Exactly solvable pieces for the spin-1 Heisenberg model on the doubly decorated body-centred cubic lattice, J = (1, 1/3)

Spins 1 sit on the infinite body-centred cubic lattice with two extra sites in a row on every bond. Its 3D cell has nine sites (A, B1 to B8), and B4(−1,−1,−1) is B4 shifted by (−1,−1,−1) cells. Each cell's twelve bonds form two symmetry classes:
class 1, J₁ = 1: A–B1, A–B2, A–B3, A–B4, A–B5, A–B6, A–B7, A–B8 (making eight-arm stars)
class 2, J₂ = 1/3: B1–B4(−1,−1,−1), B2–B3(1,0,0), B5–B8(0,1,0), B6–B7(0,0,−1) (making dimers)
H = Σ J Sᵢ·Sⱼ counts each bond once, with ħ = 1. Bound the ground-state energy per site, e.

Decimal bounds are rounded outwards (lower ones down, upper ones up). Gaps and percentages come from the printed numbers.

Let cₖ be the mean of ⟨S·S⟩ over class k. The classes have 8/9 and 4/9 bonds per site, so e = (8/9)c₁ + (4/27)c₂. An operator inequality on a small piece, averaged over its symmetry copies, constrains c₁ and c₂ in any state. Minimizing e under such constraints gives a lower bound. A piece's sites are numbered as listed, and a sum of spins shares its letter with its quantum number.

Single bonds allow −2 ≤ c₁, c₂ ≤ 1, so e ≥ −56/27, with the optimum c = (−2, −2).

Stars.
(a) On the two-arm star {B1, A, B4(−1,−1,−1)}, K = S₂+S₃ and T = S₁+K give S₁·K = (1/2)T(T+1) − (1/2)K(K+1) − 1, with minimum −3 at (K, T) = (2, 1) (next −2 at (1, 0), then −1 at (1, 1) and (2, 2)). Its bonds 1–2 (class 1) and 1–3 (class 2) give c₁ + c₂ ≥ −3, which the last optimum's −4 violates.
(b) On the eight-arm star {A, B1, B2, B3, B4, B5, B6, B7, B8}, K = S₂+…+S₉ and T = S₁+K give S₁·K = (1/2)T(T+1) − (1/2)K(K+1) − 1, with minimum −9 at (K, T) = (8, 7) (next −8 at (7, 6), then −7 at (6, 5)). Its eight bonds of class 1 give 8c₁ ≥ −9, which the last optimum's −16 violates.
By (a) and (b), e = (4/27)(c₁ + c₂) + (5/54)(8c₁) ≥ −4/9 − 5/6 = −23/18, now at c = (−9/8, −15/8).

Trial states give upper bounds.
Put B1, B2, B3, B4, B5, B6, B7 and B8 down and A up, reversing with each step along the first, second or third axis. Then 8 of 8 and 4 of 4 bonds are antiparallel, so c = (−1, −1) and e ≤ −28/27 < −1.0370.
On each antiparallel bond, with i up and j down, now apply exp(−2iθ SˣᵢSʸⱼ), and write s = sin θ, u = cos θ. These gates commute, and a partner of spin S shortens a site's mean spin by u^(2S). Summing 2S over a site's partners gives m = 16 (A) and 4 (B1, B2, B3, B4, B5, B6, B7, B8). With g = uᵐ⁻¹, a gated bond's ⟨S·S⟩ is multiplied by gᵢgⱼ + s(gᵢ + gⱼ):
  c₁ = −u¹⁸ − su³ − su¹⁵
  c₂ = −u⁶ − 2su³
At s = 0.12, c ≈ (−1.10267, −1.19225) and e ≤ −1.1567.

Each row keeps the pieces above it, except in the last column. Gaps run from the exact fractions above to the −1.1567 of the gated state, relative to its magnitude.
pieces added | inequalities kept for these pieces (the strongest for each left side) | e ≥ | gap | e ≥ from these and single bonds
single bonds | 4 | −2.0741 | 79% | −2.0741
stars | 2 | −1.2778 | 10% | −1.2778

So −1.2778 ≤ e ≤ −1.1567. The gated state leaves slack 0.7051 in (a) and 0.1786 in (b). Multiplied by 4/27 and 5/54, that is 86% and 14% of the gap of 0.1211. With e ≤ −1.1567, the inequalities above force −1.125 ≤ c₁ ≤ −0.967; c₂ ≤ −1.057. Separable pairs have c₂ ≥ −1, so there are entangled bonds in class 2.